Order of two Bloch levels at Γ in a hexagonal lattice with space group P6̄c2

A particle in the infinite continuum has H = −∇² + V, with

V = 0.5 C₁ − 0.4 C₂ + 0.4 C₃
C₁ = sin x − sin y − sin(x − y)
C₂ = cos 2z
C₃ = [sin(2x − y) − sin(x − 2y) − sin(x + y)] sin z

The coordinates are the phases bᵢ·r of the cell's reciprocal basis, so ∇² = ∂x² + ∂x∂y + ∂y² + 0.5∂z², with energies in units of ħ²b₁²/2m. Reciprocal vectors G = (h, j, l) have integer entries, and |G|² = h² + hj + j² + 0.5l².

At Bloch vector k = (0, 0, 0), sector A is odd under (x, y, z) → (−y, −x, z + π) and (−x + y, y, −z). Sector B is odd under (−x + y, y, z + π) and (−x + y, −x, −z + π). Bound their lowest levels, E_A and E_B, and Δ = E_B − E_A.

Bounds are rounded outwards (lower ones down, upper ones up). Percentages, and bounds on Δ for this V, come from the printed numbers.

Term by term V ≥ −(0.5×3 + 0.4×1 + 0.4×3) = −3.1, and subdividing the cell proves V ≥ v = −1.7.

Sector A has symmetrized waves of kinetic energy 0.5, 1.5, 1.5, …, of which eleven are needed.

function | kinetic energy t | mean square
f₁ = sin z | 0.5 | 1/2
f₂ = [sin x − sin y − sin(x − y)] sin z | 1.5 | 3/4
f₃ = [cos x + cos y + cos(x − y)] sin z | 1.5 | 3/4
f₄ = sin(2x − y) − sin(x − 2y) − sin(x + y) | 3 | 3/2
f₅ = [cos(2x − y) + cos(x − 2y) + cos(x + y)] sin z | 3.5 | 3/4
f₆ = [cos 2x + cos 2y + cos(2x − 2y)] sin z | 4.5 | 3/4
f₇ = sin 3z | 4.5 | 1/2
f₈ = [sin(2x − y) − sin(x − 2y) − sin(x + y)] cos 2z | 5 | 3/4
f₉ = [sin x − sin y − sin(x − y)] sin 3z | 5.5 | 3/4
f₁₀ = cos(3x − 2y) − cos(3x − y) − cos(2x − 3y) + cos(2x + y) + cos(x − 3y) − cos(x + 2y) | 7 | 3
f₁₁ = [cos(3x − 2y) − cos(3x − y) − cos(2x − 3y) + cos(2x + y) + cos(x − 3y) − cos(x + 2y)] cos 2z | 9 | 3/2

C₁f₁ = f₂
C₂f₁ = −(1/2) f₁ + (1/2) f₇
C₃f₁ = (1/2) f₄ − (1/2) f₈
Vf₁ = 0.2 f₁ + 0.5 f₂ + 0.2 f₄ − 0.2 f₇ − 0.2 f₈
C₁f₂ = (3/2) f₁ − f₃ + f₅ − (1/2) f₆
C₂f₂ = −(1/2) f₂ + (1/2) f₉
C₃f₂ = (1/4) f₁₀ − (1/4) f₁₁
Vf₂ = 0.75 f₁ + 0.2 f₂ − 0.5 f₃ + 0.5 f₅ − 0.25 f₆ − 0.2 f₉ + 0.1 f₁₀ − 0.1 f₁₁

So f₁ has energy θ = 0.5 + 0.2 = 0.7, and squared couplings (after normalization) w₂ = 0.5²×(3/2) = 0.375, w₄ = 0.2²×3 = 0.12, w₇ = 0.2² = 0.04 and w₈ = 0.2²×(3/2) = 0.06. Orthogonal to f₁ and f₂, H ≥ t + v ≥ 1.5 − 1.7 = −0.2. So E = −0.37 is a lower bound if the Schur complement of H − E on f₁ and f₂ is nonnegative. Each other function lowers that by at most the product of its couplings over t + v − E, which leaves 1/2 × [[a, b], [b, c]], with
a = 1.07 − 0.12/1.67 − 0.04/3.17 − 0.06/3.67 ≥ 0.969
c = 3.105 − 0.375/0.17 − 0.375/2.17 − 0.09375/3.17 − 0.06/4.17 − 0.06/5.67 − 0.03/7.67 ≥ 0.667
b = 0.75
As a > 0 and ac ≥ b², E_A ≥ −0.37. From above, f₁ + u f₂ has energy (0.7 + 1.5 u + 2.55 u²)/(1 + 1.5 u²), and u = −0.39 gives E_A ≤ 0.41.

Sector B starts at t = 0.5, 1.5, 1.5, …, of which nine are needed.

function | t | mean square
g₁ = cos z | 0.5 | 1/2
g₂ = [cos x + cos y + cos(x − y)] cos z | 1.5 | 3/4
g₃ = [sin x − sin y − sin(x − y)] cos z | 1.5 | 3/4
g₄ = [cos(2x − y) + cos(x − 2y) + cos(x + y)] cos z | 3.5 | 3/4
g₅ = [cos 2x + cos 2y + cos(2x − 2y)] cos z | 4.5 | 3/4
g₆ = cos 3z | 4.5 | 1/2
g₇ = [sin(2x − y) − sin(x − 2y) − sin(x + y)] sin 2z | 5 | 3/4
g₈ = [sin x − sin y − sin(x − y)] cos 3z | 5.5 | 3/4
g₉ = [cos(3x − 2y) − cos(3x − y) − cos(2x − 3y) + cos(2x + y) + cos(x − 3y) − cos(x + 2y)] sin 2z | 9 | 3/2

C₁g₁ = g₃
C₂g₁ = (1/2) g₁ + (1/2) g₆
C₃g₁ = (1/2) g₇
Vg₁ = −0.2 g₁ + 0.5 g₃ − 0.2 g₆ + 0.2 g₇
C₁g₃ = (3/2) g₁ − g₂ + g₄ − (1/2) g₅
C₂g₃ = (1/2) g₃ + (1/2) g₈
C₃g₃ = (1/4) g₉
Vg₃ = 0.75 g₁ − 0.5 g₂ − 0.2 g₃ + 0.5 g₄ − 0.25 g₅ − 0.2 g₈ + 0.1 g₉

Here θ = 0.5 − 0.2 = 0.3, and w₃ = 0.5²×(3/2) = 0.375, w₆ = 0.2² = 0.04 and w₇ = 0.2²×(3/2) = 0.06. Keeping g₁ and g₃, with E = −0.436 below 1.5 − 1.7:
a = 0.736 − 0.04/3.236 − 0.06/3.736 ≥ 0.7075
c = 2.604 − 0.375/0.236 − 0.375/2.236 − 0.09375/3.236 − 0.06/4.236 − 0.03/7.736 ≥ 0.8002
b = 0.75
As a > 0 and ac ≥ b², E_B ≥ −0.436. From above, g₁ + u g₃ has energy (0.3 + 1.5 u + 1.95 u²)/(1 + 1.5 u²), and u = −0.39 gives E_B ≤ 0.010.

So far −0.846 ≤ Δ ≤ 0.38, which leaves the order open. Now let P project on a sector's n functions of least kinetic energy, listed above or not. Ritz's upper bound ignores the rest. Schur's lower bound keeps the couplings to them, but lowers V to −1.7 among them. Aronszajn's lowers W = V + 1.7 ≥ 0 to WP(PWP)⁻¹PW, and also bounds the second level, which Temple's inequality needs.

sector | n | Ritz (upper) | Schur | Aronszajn | Temple | (upper − best lower)/splitting | time
A | 1 | 0.70 | −0.53 | −0.37 | no bound | 290% | 4 ms
A | 3 | 0.38 | 0.21 | 0.23 | 0.03 | 41% | 4 ms
A | 8 | 0.314 | 0.296 | 0.297 | 0.248 | 4.6% | 5 ms
A | 18 | 0.3027 | 0.3015 | 0.3015 | 0.2950 | 0.32% | 5 ms
A | 41 | 0.3017602 | 0.3017554 | 0.3017554 | 0.3016877 | 0.0013% | 9 ms
B | 1 | 0.30 | −0.62 | −0.46 | no bound | 206% | 4 ms
B | 3 | −0.028 | −0.092 | −0.085 | −0.200 | 15% | 5 ms
B | 7 | −0.056 | −0.072 | −0.072 | −0.114 | 4.3% | 4 ms
B | 17 | −0.067617 | −0.067703 | −0.067702 | −0.068438 | 0.023% | 5 ms
B | 41 | −0.06768953 | −0.06768985 | −0.06768985 | −0.06769544 | 8.7×10⁻⁵% | 8 ms

Hence −0.36945005 ≤ Δ ≤ −0.36944493, and B is lower. Among all the levels at this k (uncertified), E_A is band 3 and E_B is band 2.

First-order perturbation theory gives Δ = −0.4. Second order gives 0.7 − 0.375/1 − 0.12/2.5 − 0.04/4 − 0.06/4.5 ≈ 0.2537 for A, which is provably too low, by about 13% of |Δ|. For B it gives 0.3 − 0.375/1 − 0.04/4 − 0.06/4.5 ≈ −0.0983, which is provably too low, by about 8.3% of |Δ|.

With λV in place of V, the two unrounded second-order sums predict Δ ≈ −0.4 λ + 0.048 λ².

λ | predicted | certified Δ
−1 | 0.448 | [0.427, 0.428]
0.25 | −0.0970 | [−0.0971, −0.0970]
0.5 | −0.188 | [−0.190, −0.189]
1 | −0.352 | [−0.370, −0.369]
2 | −0.608 | [−0.735, −0.734]
4 | −0.832 | [−1.46, −1.45]